11 particles with the Riesz repulsion 1/r² in a periodic 3D cell

11 identical classical particles lie in a periodic cell of volume 11, which is the primitive cell of an fcc lattice. They and their images interact by v(r) = 1/r², in a uniform neutralizing background. Enclose e₀, the least value of the energy per particle e.

Bounds, including those on the frustration, are rounded outwards (lower ones down, upper ones up). Gaps come from the printed bounds.

The edges are 2.496, 2.496, 2.496, and the wave exp(2πik·x) with indices (n₁ n₂ n₃) has k² = q/12.463, where q = 3n₁² + 3n₂² + 3n₃² − 2n₁n₂ − 2n₁n₃ − 2n₂n₃. Take Ewald's split v = s + w with s = ∫ exp(−τr²) dτ over τ > π, and let a hat denote the Fourier transform. Then e = b + ½ Σ s(r) + ½ Σ m ŵ(k). The first sum is over a particle's partners and images, averaged over particles, and the second over k ≠ 0, with m = |Σ exp(2πik·x)|²/121. The constant is b = [−ŝ(0) − w(0)]/2 = −4.7124. Both sums are nonnegative, so e₀ ≥ −4.713.

A Bravais lattice fits if its reciprocal basis has integer indices with determinant ±11. The best found are:
basis | q | first three r (partners) | ½ Σ s | ½ Σ m ŵ | e, at most
(1 0 2) (1 −1 −1) (2 3 2) | 11, 11, 19 | 0.879 (2), 1.088 (2), 1.135 (2) | 0.163 | 0.139 | −4.410
(1 1 2) (2 0 −1) (1 2 −1) | 8, 19, 20 | 0.936 (2), 0.963 (2), 0.989 (2) | 0.184 | 0.199 | −4.329
(1 2 1) (1 0 2) (2 −1 −1) | 8, 11, 24 | 0.753 (2), 1.064 (2), 1.304 (8) | 0.335 | 0.250 | −4.127
(1 −1 0) (1 0 2) (3 3 1) | 8, 11, 27 | 0.681 (2), 1.179 (2), 1.323 (2) | 0.521 | 0.301 | −3.890
The best of 304 numerical descents is lower by 0.061. A particle's nearest partners average 3.09 at 0.98–1.03, 3.27 at 1.05–1.08, 1.09 at 1.10, 0.18 at 1.13, 0.36 at 1.14 and 0.55 at 1.22–1.23, and its verified energy gives e₀ ≤ −4.471.

Following Delsarte and Yudin, move a function g(x) = Σ g_k cos(2πk·x)/11 from the first sum to the second. Both stay nonnegative if g lies below s summed over images and g_k ≥ −ŵ(k), and the bound rises by [g₀ − g(0)]/2. Linear programs find g, and Taylor bounds on boxes prove the inequality. Gaps are relative to the 0.241 between b and the upper bound. Unused waves have g_k = 0, so their ½ Σ m ŵ is dropped, which is listed for the best trial on the same scale. The relaxed (dual) optimum can give an unused wave an impossible m ≤ −0.002, and the first with k² < 5.5 is named.
q up to | waves | lower bound | gap | dropped | violated | seconds
4 | 14 | −4.640 | 70% | 49% | m(2 1 1) = −0.17 | 0.1
8 | 26 | −4.611 | 58% | 45% | m(3 3 2) = −0.15 | 0.1
12 | 58 | −4.559 | 37% | 13% | m(3 3 2) = −0.17 | 0.06
27 | 168 | −4.511 | 17% | under 0.1% | m(4 3 2) = −0.097 | 0.3
44 | 330 | −4.505 | 14% | under 0.1% | m(5 3 3) = −0.030 | 0.5
59 | 530 | −4.505 | 14% | under 0.1% | – | 0.9
So −4.505 ≤ e₀ ≤ −4.471.

Some waves of the best certificate, with m averaged over those related by symmetry (uncertified; 0 means zero within the solvers' tolerance):
indices | number | q | k | ŵ | ŵ + g_k | m, relaxed | m, trial
(1 1 1) | 8 | 3 | 0.491 | 1.40 | 1.44 | 0 | 0.0002
(1 1 0) | 6 | 4 | 0.567 | 0.863 | 0.856 | 0 | 0.0003
(2 1 1) | 12 | 8 | 0.801 | 0.175 | 0.106 | 0 | 0.0087
(2 2 1) | 24 | 11 | 0.939 | 0.0620 | 0 | 0.019 | 0.098
(2 2 2) | 8 | 12 | 0.981 | 0.0445 | 0 | 0.29 | 0.018
(2 2 0) | 6 | 16 | 1.133 | 0.0125 | 0 | 0.47 | 0.35
(3 2 2) | 24 | 19 | 1.235 | 0.00501 | 0 | 0.22 | 0.21
(3 2 1) | 24 | 20 | 1.267 | 0.00371 | 0 | 0.096 | 0.11
(3 3 2) | 24 | 24 | 1.388 | 0.00114 | 0.0016 | 0 | 0.059
Over all waves, and from unrounded values, the trial's ½ Σ (ŵ + g_k) m is 39% of the gap, with 17% from (2 1 1), and its pairs' s − g is the rest.

The infinite fcc crystal has e = −4.5372. This cell provably frustrates it, by between 0.032 and 0.067 per particle.